Ising model on the strained kagome lattice, with J₁, J₂, J₃ and J₄′

The infinite strained kagome lattice has sites (1,−1), (1,1) of type A and (2,0) of type B, repeated with periods (4,0) and (2,2), with metric R² = x² + 4y². Each site has a spin σ = ±1, and H = Σ J σᵢσⱼ, counting each pair once, with couplings labelled by symmetry class.

class | R² | example | pairs per site
1 | 4 | (−1,1) to (1,1), A–A | 2/3
2 | 5 | (1,1) to (2,0), A–B | 4/3
3 | 13 | (1,1) to (−2,0), A–B | 4/3
4′ | 16 | (−3,1) to (1,1), A–A, a site at its midpoint | 2/3

Bound the ground-state energy per site, E₀, for (J₁, J₂, J₃, J₄′) = (5, −4, −1, 1), (3, 2, 1, 1), (4, −3, 2, 1) and (12, 7, 1, 6).

With spatial averages C = ⟨σᵢσⱼ⟩, the energy per site is E = (2/3)J₁C₁ + (4/3)J₂C₂ + (4/3)J₃C₃ + (2/3)J₄′C₄′. An inequality that holds in every state of a small cluster can be averaged over all the cluster's symmetry images. That makes it a linear constraint on these moments in any configuration, periodic or not. Below, a, b, c, … are the values on a cluster's sites, in order, and brackets give the classes of their pairs. Each step adds a constraint that the last optimum violates, and minimizes E again. The steps were picked from a wider search, with the final certificate known.

For (5, −4, −1, 1), E = (10/3)C₁ − (16/3)C₂ − (4/3)C₃ + (2/3)C₄′. Term by term, E ≥ −32/3 at the moments (C₁, C₂, C₃, C₄′) = (−1, 1, 1, −1).
On the triangle a (−1,1), b (1,1), c (0,2) [ab in class 1; ac, bc in 2], ⟨(a+b−c)²⟩ = 3 + 2C₁ − 4C₂ ≥ 1, as the sum is odd, so L₁ = 1 + C₁ − 2C₂ ≥ 0. It was −2 at the last optimum; now linear programming gives E ≥ −16/3 at (−1, 0, 1, −1).
On the triangle a (2,0), b (−1,1), c (1,1) [bc in 1; ac in 2; ab in 3], (b+c−a)² ≥ 1 gives L₂ = 1 + C₁ − C₂ − C₃ ≥ 0. It was −1; now E ≥ −4 at (−1, 0, 0, −1).
On (−1,1), (1,1), (3,1) [ab, bc in 1; ac in 4′], (a+b+c)² ≥ 1 gives L₃ = 1 + 2C₁ + C₄′ ≥ 0. It was −2, but (0, 1/2, 1/2, −1) still reaches −4.
On (2,0), (−1,1), (3,1) [ac in 2; ab in 3; bc in 4′], (b+c−a)² ≥ 1 gives L₄ = 1 − C₂ − C₃ + C₄′ ≥ 0. It was −1; now E ≥ −32/9 at (−1/3, 1/3, 1/3, −1/3).
The certificate is E + 32/9 = 2L₁ + (8/9)L₂ + (2/9)L₃ + (4/9)L₄, in which no term is negative. From above, a search of periodic cells suggests σ = +1 only where x ≡ 1 mod 6 (9-site cell). Per cell 4 of 6, 4 of 12, 4 of 12 and 4 of 6 pairs are antiparallel, which matches the optimum, so E₀ = −32/9.
Relative to the ordering energy (a uniformly random configuration’s energy minus this one’s), 32/9, the gap went 200%, 50%, 13%, 13%, 0, and dropping one constraint reopens it to 88% (L₁), 20% (L₂), 13% (L₃) or 13% (L₄). The simpler choice of σ = +1 everywhere has moments (1, 1, 1, 1), so the certificate's nonzero term is L₃ = 4, and it lies (2/9)·4 = 8/9 above the lower bound.

For (3, 2, 1, 1), E = 2C₁ + (8/3)C₂ + (4/3)C₃ + (2/3)C₄′. With L₁ to L₄, E ≥ −16/3 at (−1, −1, −1, 1).
On the sites of L₂, (a+b+c)² ≥ 1 gives L₅ = 1 + C₁ + C₂ + C₃ ≥ 0. It was −2; now E ≥ −10/3 at (0, −1, 0, −1).
On the sites of L₁, (a+b+c)² ≥ 1 gives L₆ = 1 + C₁ + 2C₂ ≥ 0. It was −1; now E ≥ −8/3 at (0, −1/2, −1/2, −1).
On the sites of L₄, (a+b+c)² ≥ 1 gives L₇ = 1 + C₂ + C₃ + C₄′ ≥ 0. It was −1; now E ≥ −20/9 at (−1/3, −1/3, −1/3, −1/3).
The certificate is E + 20/9 = (2/9)L₃ + (8/9)L₅ + (2/3)L₆ + (4/9)L₇. Take σ = −1 only where x ≡ 1, 3 mod 6 (9-site cell). Per cell 4 of 6, 8 of 12, 8 of 12 and 4 of 6 pairs are antiparallel, which matches the optimum, so E₀ = −20/9.
Relative to the ordering energy, 20/9, the gap went 140%, 50%, 20%, 0, and dropping one constraint reopens it to 20% (L₃), 32% (L₅), 40% (L₆) or 20% (L₇). For general couplings the multipliers are (2J₁ − 2J₂ − 2J₃ + 2J₄′)/9 on L₃, (2J₁ − 2J₂ + 10J₃ − 4J₄′)/9 on L₅, (2J₂ − 2J₃)/3 on L₆ and (2J₂ + 2J₃ + 4J₄′ − 2J₁)/9 on L₇. Varying J₄′ alone, the proof holds for 0 ≤ J₄′ ≤ 3. Below 0 the structure is beaten by σ = −1 only where x − y ≡ 0 mod 4 (3-site cell), with moments (−1, 0, 0, 1). Above 3 it is beaten by σ = −1 only where 3x + y ≡ 0, 2 mod 8 (6-site cell), with moments (0, −1/2, 1/2, −1).

For (4, −3, 2, 1), E = (8/3)C₁ − 4C₂ + (8/3)C₃ + (2/3)C₄′. With L₁ to L₇, E ≥ −46/9 at (−1/3, 1/3, −1, −1/3).
The certificate is E + 46/9 = (20/9)L₁ + (2/9)L₃ + (4/9)L₇ + (20/9)(1 + C₃). Take σ = −1 only where x ≡ 0, 1, 2 mod 6 (9-site cell). Per cell 4 of 6, 4 of 12, 12 of 12 and 4 of 6 pairs are antiparallel, which matches the optimum, so E₀ = −46/9.
Relative to the ordering energy, 46/9, dropping one constraint reopens the gap to 70% (L₁) or 4.3% (L₇). Dropping just L₃ costs nothing. As C₂ = 1/3 − (2/3)L₁ + (1/3)L₃ − (1/3)L₇ + (1/3)(1 + C₃), any configuration within ε of E₀ has 1/3 − (3/4)ε ≤ C₂ ≤ 1/3 + (3/2)ε.

For (12, 7, 1, 6), E = 8C₁ + (28/3)C₂ + (4/3)C₃ + 4C₄′. With L₁ to L₇, E ≥ −8 at (0, −1/2, 1/2, −1).
The certificate is E + 8 = 2L₃ + 4L₆ + (4/3)L₇ + (2/3)(1 + C₄′). Take σ = −1 only where 3x + y ≡ 0, 2 mod 8 (6-site cell). Per cell 2 of 4, 6 of 8, 2 of 8 and 4 of 4 pairs are antiparallel, which matches the optimum, so E₀ = −8.
Relative to the ordering energy, 8, dropping one constraint reopens the gap to 50% (L₃), 61% (L₆) or 17% (L₇). For general couplings the multipliers are (J₁ − J₂ + J₃)/3 on L₃, (2J₂ − 2J₃)/3 on L₆, 4J₃/3 on L₇ and (J₂ + 2J₄′ − J₁ − 5J₃)/3 on (1 + C₄′). Varying J₃ alone, the proof holds for 0 ≤ J₃ ≤ 7/5. Above 7/5 the structure is beaten by σ = −1 only where x ≡ 1, 3 mod 6 (9-site cell), with moments (−1/3, −1/3, −1/3, −1/3).

The searches whose results were kept took 0.3 s.